A donor with 5 nuclei, in a field

An electron spin 1/2 has H = 200 Sᶻ + Σ A S·I (model values, MHz) with 1 × ⁷⁵As (I = 3/2, A = 24) and 4 × ²⁹Si (I = 1/2, A = 6). Bound the lowest energy E at M = Sᶻ + Σ Iᶻ = −2, 0 and 2.

Bounds are rounded outwards (lower ones down, upper ones up), and the pieces' minima and the coefficients in Hψ/ψ are rounded down. Gains and percentages come from the printed bounds.

A star of bonds has no sign problem, so by Perron–Frobenius each group's total spin K is maximal in the lowest state, K = (3/2, 2). Give each a piece A S·K + βSᶻ − μm, with m = Sᶻ + Kᶻ. These sum to H − μM if Σβ = 200 + μ, and then E ≥ μM + the sum of their minima. Their lower Breit–Rabi levels are −A/4 − μm − ½√(A²(K+½)² + 2Aβm + β²), or AK/2 ± β/2 − μm in the stretched states m = ±(K+½). With μ = 0, β = (157, 43) gives E ≥ −98.857 − 28.184 = −127.041 at every M.

Barta's bound is E ≥ min Hψ/ψ for any ψ > 0, with the off-diagonal elements made negative. View a group as 2K qubits with n up, and take ψ = Π zⁿ. To the diagonal energy, flip-flops add −Σ|A|z(2K − n)/2 with the electron up, and −Σ|A|n/(2z) with it down.

M = −2. The basis state Sᶻ = −1/2, Kᶻ = (1/2, −2) gives E ≤ −(200 + 24×1/2 − 6×2)/2 = −100. With μ = −12 the minima are:
  A = 24, β = 184, at m = 0: −6 − ½√(48² + 184²) ≥ −101.079
  A = 6, β = 4, at m = −5/2 (stretched): 6 − 2 − 30 ≥ −26.000
So E ≥ −101.079 − 26.000 + 24 = −103.079. With z = (5.04, 0.264), Hψ/ψ is at least:
  electron up, Σn = 1: −108.608 + 72.48n₁ + 3.792n₂, least at (0, 1): −104.816
  electron down, Σn = 2: −76 − 14.381n₁ − 14.364n₂, least at (2, 0): −104.762
So E ≥ −104.816 by Barta. Diagonalizing 5 states certifies [−103.0745, −103.0744], with ⟨Kᶻ⟩ ≈ (0.48, −1.99).

M = 0. The basis state Sᶻ = −1/2, Kᶻ = (3/2, −1) gives E ≤ −(200 + 24×3/2 − 6×1)/2 = −115. With μ = −3.25 the minima are:
  A = 24, β = 141, at m = 1: −6 + 3.25 − ½√(48² + 6768 + 141²) ≥ −87.828
  A = 6, β = 55.75, at m = −3/2: −1.5 − 4.875 − ½√(15² − 1003.5 + 55.75²) ≥ −30.508
So E ≥ −87.828 − 30.508 = −118.336. With z = (5.3, 5.3), Hψ/ψ is at least:
  electron up, Σn = 3: −178.4 + 75.6n₁ + 18.9n₂, least at (0, 3): −121.7
  electron down, Σn = 4: −76 − 14.265n₁ − 3.567n₂, least at (3, 1): −122.362
So E ≥ −122.362 by Barta. Diagonalizing 8 states certifies [−117.17806, −117.17805], with ⟨Kᶻ⟩ ≈ (1.48, −0.99).

M = 2. The basis state Sᶻ = −1/2, Kᶻ = (3/2, 1) gives E ≤ −(200 + 24×3/2 + 6×1)/2 = −121. With μ = −2.64 the minima are:
  A = 24, β = 143, at m = 1: −6 + 2.64 − ½√(48² + 6864 + 143²) ≥ −89.408
  A = 6, β = 54.36, at m = 1/2: −1.5 + 1.32 − ½√(15² + 326.16 + 54.36²) ≥ −29.787
So E ≥ −89.408 − 29.787 − 5.28 = −124.475. With z = (9.38, 40.5), Hψ/ψ is at least:
  electron up, Σn = 5: −747.68 + 124.56n₁ + 124.5n₂, least at (1, 4): −125.12
  electron down, Σn = 6: −76 − 13.28n₁ − 3.075n₂, least at (3, 3): −125.065
So E ≥ −125.12 by Barta. Diagonalizing 5 states certifies [−123.11950, −123.11949], with ⟨Kᶻ⟩ ≈ (1.49, 1.00).

Each bound's distance from the upper end of E's enclosure, relative to that end's gain below the basis state. The last two bounds optimize a log ψ that is quadratic in the n's:
M | gain | pieces | Barta | quadratic, lower | quadratic, upper
−2 | 3.0744 | 0.15% | 57% | −103.0745 (<0.01%) | −103.0744 (<0.01%)
0 | 2.17805 | 53% | 238% | −117.58 (18%) | −117.17781 (0.011%)
2 | 2.11949 | 64% | 94% | −123.11950 (<0.01%) | −123.11949 (<0.01%)